Two-mode Rabi model: lowest level of a sector

A doublet (σz = ±1, σ₊ = σ₋† = |↑⟩⟨↓|) couples to untruncated oscillators a and b. In units of a's quantum,
H = a†a + b†b + 0.25σz + 0.3(ab + a†b†)(σ₊ + σ₋).
Enclose the lowest energy E among the states that H connects to |1,0,↓⟩ (one quantum in a, none in b).

Bounds are rounded outwards (lower ones down, upper ones up). Gaps, misses and percentage errors come from the printed numbers.

abσ₊ annihilates |1,0,↓⟩, and a†b†σ₊ and a†b†σ₋ alternately generate |1,0,↓⟩, |2,1,↑⟩, |3,2,↓⟩, |4,3,↑⟩, |5,4,↓⟩, …. In this chain d(n) = ⟨n|H|n⟩ and β(n) = ⟨n−1|H|n⟩², counting sites from 0.
|2j+1,2j,↓⟩: d(2j) = (2j+1) + 2j − 0.25 = 4j + 0.75, β(2j) = 0.09(2j+1)(2j).
|2j+2,2j+1,↑⟩: d(2j+1) = (2j+2) + (2j+1) + 0.25 = 4j + 3.25, β(2j+1) = 0.09(2j+2)(2j+1).
Thus d = 0.75, 3.25, 4.75, 7.25, 8.75, 11.25, 12.75, 15.25, … and β = 0, 0.18, 0.54, 1.08, 1.8, 2.7, 3.78, 5.04, ….

For any weight q > 0, a link can lower the energy by at most qψ(n)² + (β/q)ψ(n−1)², by a completed square. So H ≥ diag R, with R(n) = d(n) − q(n) − β(n+1)/q(n+1) and q(0) = 0. The weights q(2j) = 1.2(2j+1) and q(2j+1) = 1.2(2j+2) give, for n ≥ 1,
R(2j) = 4j + 0.75 − 1.2(2j+1) − 0.075(2j+1) = 1.45j − 0.525,
R(2j+1) = 4j + 3.25 − 1.2(2j+2) − 0.075(2j+2) = 1.45j + 0.7.
So R = 0.675, 0.7, 0.925, 2.15, 2.375, … and E ≥ R(0) = 0.675.

Now keep sites 0 to 3 exact. For the tail, q(2j) = 1.25(2j+1) and q(2j+1) = 1.25(2j+2) give, for n ≥ 1,
R(2j) = 4j + 0.75 − 1.25(2j+1) − 0.072(2j+1) = 1.356j − 0.572,
R(2j+1) = 4j + 3.25 − 1.25(2j+2) − 0.072(2j+2) = 1.356j + 0.606.
Beyond site 3, R(n) ≥ R(4) = 2.14 ≥ x = 0.6759, so there the pivots of H − x, eliminated inwards by p(n) = d(n) − x − β(n+1)/p(n+1), are at least q(n). From q(4) = 6.25, rounding down:
p(3): 6.5741 − 1.8/6.25 → 6.2861
p(2): 4.0741 − 1.08/6.2861 → 3.9022
p(1): 2.5741 − 0.54/3.9022 → 2.4357
p(0): 0.0741 − 0.18/2.4357 → 0.0001
All are positive, so E ≥ 0.6759. The state ψ = (200, −35, 7, −1) has Σψ² = 41275 and Σdψ² = 30000 + 3981.25 + 232.75 + 7.25 = 34221.25, and the links subtract 2(7000√0.18 + 245√0.54 + 7√1.08) ≥ 6314.3, so ⟨H⟩ ≤ (34221.25 − 6314.3)/41275 ≤ 0.6762.

The coupling lowers the level by S = d(0) − E ≈ 0.0739. Each row is a separate certificate, whose pivots keep more digits than the worked ones.
last site kept | lower (pivots) | upper (chain cut there) | gap/S | time
1 | 0.6759 | 0.6800 | 0.055 | 3 ms
2 | 0.67604 | 0.67627 | 0.0031 | 3 ms
3 | 0.6760937 | 0.6761017 | 1.1e-4 | 3 ms
4 | 0.67609532 | 0.67609562 | 4.1e-6 | 3 ms
5 | 0.6760954031 | 0.6760954121 | 1.2e-7 | 3 ms

The bound 0.675 misses by 1.5% of S, of which 94.8% is ⟨R⟩ − R(0) and 5.2% the dropped squares. Uncertified, ⟨a†a⟩ ≈ 1.03, ⟨b†b⟩ ≈ 0.0316 and ⟨σz⟩ ≈ −0.941.

Second-order perturbation theory about site 0 gives 0.75 − 0.18/2.5 ≈ 0.678000, which is too high by 2.6% of S. Fourth order adds (0.18/2.5²)(0.18/2.5 − 0.54/4) ≈ −0.001814, and the sum, 0.676186, is too high by 0.12% of S. Without the odd links (rotating-wave approximation) the lowest level is the unpaired |1,0,↓⟩, at 0.75, which is too high by 100% of S.

With the couplings scaled by λ, new round weights, and the miss and S taken from each row's upper bound:
λ | bound from the least R | E | its miss/S
0.25 | 0.74437 | [0.74549, 0.74550] | 25%
0.5 | 0.731250 | [0.731885, 0.731886] | 3.5%
1.5 | 0.5475 | [0.5777, 0.5778] | 18%
2 | 0.3900 | [0.4258, 0.4259] | 11%
3 | −0.550 | [−0.192, −0.191] | 38%